Three electrons on a ring with two barriers

Three electrons (ħ = m = 1) move in the continuum on a ring of circumference 10, with −5 ≤ x ≤ 5, in the potential v(x) = 0.5χ[−2.75, −2.25] + χ[2.25, 2.75], where χ is 1 on its interval and 0 elsewhere. They have the softened Coulomb repulsion w(r) = 2/√(r² + 1) along the chord r = (10/π)|sin(πΔx/10)|. E is the lowest doublet without flux. What does a flux Φ of half a quantum do?

Bounds, including those on w and one-electron levels, are rounded outwards (lower ones down, upper ones up). Tabulated gaps come from the printed numbers.

The lowest one-electron levels are:
Φ | orbital | free wavenumber | energy to first order in v | certified at least
0 | 1 | 0 | 0 + 0.075 | 0.056
0 | 2, 3 | ±(1/5)π | 0.197 + 0.075 ± 0.074 | 0.198, 0.326
0 | 4, 5 | ±(2/5)π | 0.790 + 0.075 ± 0.070 | 0.794, 0.933
½ | 1, 2 | ±(1/10)π | 0.049 + 0.075 ± 0.025 | 0.090, 0.116
½ | 3, 4 | ±(3/10)π | 0.444 + 0.075 ± 0.024 | 0.494, 0.539
Dropping w gives E ≥ 2 × 0.056 + 0.198 = 0.310, and w ≥ w(10/π) ≥ 0.599 for each of three pairs raises that to 2.107.

A preliminary trial state gives E ≤ 2.84. Bazley's inequality w ≥ P[P(w + c)⁻¹P]⁻¹P − c holds for any projection P and shift c > 0. If P keeps the orbital products with energy under the cutoff 2.84 + 3c, all others stay at or above 2.84, and a finite matrix gives the bound. Projected singly, the pairs in the orbitals (1,1,2), even or odd under exchange, would trade means for harmonic means:
pair | number | ⟨w⟩ | 1/⟨1/(w + 0.7)⟩ − 0.7
(1,1) even | 1 | 1.015 | 0.919
(1,2) odd | 1.5 | 1.020 − 0.320 ≈ 0.700 | 0.686
(1,2) even | 0.5 | 1.020 + 0.320 ≈ 1.340 | 1.246
First order is about 0.310 + 1.015 + 1.5 × 0.700 + 0.5 × 1.340 ≈ 3.045. The cutoff 4.94 keeps 156 doublets and gives 2.838. The best trial state's main configurations in the first eight orbitals have these uncertified weights.
orbitals | energy | in that matrix's lowest state | in the best trial state
(1,1,2) | 2 × 0.056 + 0.198 = 0.310 | 0.7941 | 0.7937
(2,3,3) | 0.198 + 2 × 0.326 = 0.850 | 0.0958 | 0.0958
(1,3,4) | 0.056 + 0.326 + 0.794 = 1.176 | 0.0422 | 0.0423
(1,2,5) | 0.056 + 0.198 + 0.933 = 1.187 | 0.0412 | 0.0413
(1,2,3) | 0.056 + 0.198 + 0.326 = 0.580 | 0.0106 | 0.0106
(2,4,4) | 0.198 + 2 × 0.794 = 1.786 | 0.0039 | 0.0039
(3,4,5) | 0.326 + 0.794 + 0.933 = 2.053 | 0.0032 | 0.0032
all others | – | 0.0090 | 0.0092

Rayleigh–Ritz gives upper bounds, and gaps are relative to w's effect, 2.53.
c | cutoff | states | lower | upper | gap | time
0.7 | 4.94 | 156 | 2.83898 | 2.83930 | 0.013% | 40 ms
2 | 8.84 | 403 | 2.839161 | 2.839198 | 0.0015% | 0.10 s
5 | 17.84 | 1174 | 2.839173 | 2.839193 | 0.00079% | 0.77 s
At the fixed cutoff 8.84, c = 0.1 gives 2.839135, c = 1 gives 2.839153, c = 2 gives 2.839161 and c = 2.2 gives only the omitted states' 8.84 − 3 × 2.2 = 2.24. Altogether 2.839173 ≤ E ≤ 2.839193. Even without w, the enclosures of the orbital energies would leave a gap of 1.2×10⁻⁵.

The same method encloses the other states.
state | bound without w | main orbitals and weight | lower | upper | minus E
lowest quartet at Φ = 0 | 0.580 | (1,2,3), 98% | 2.874076 | 2.874100 | [0.034883, 0.034927]
lowest doublet at Φ = ½ | 0.296 | (1,1,2), 75% | 2.811341 | 2.811363 | [−0.027852, −0.027810]
lowest quartet at Φ = ½ | 0.700 | (1,2,3), 97% | 2.992507 | 2.992526 | [0.153314, 0.153353]
The flux lowers the ground state by between 0.027810 and 0.027852. The ground state is a doublet at both fluxes.

Other repulsions give:
w | ground state at Φ = 0 | at Φ = ½ | shift
0.2/√(r² + 1) | doublet [0.58194, 0.58197] | doublet [0.56895, 0.56897] | [−0.01302, −0.01297]
0.5/√(r² + 1) | doublet [0.97893, 0.97896] | doublet [0.96543, 0.96546] | [−0.01353, −0.01347]
1/√(r² + 1) | doublet [1.61942, 1.61945] | doublet [1.60205, 1.60208] | [−0.01740, −0.01734]
3/√(r² + 1) | quartet [3.99883, 3.99886] | doublet [3.97046, 3.97051] | [−0.02840, −0.02832]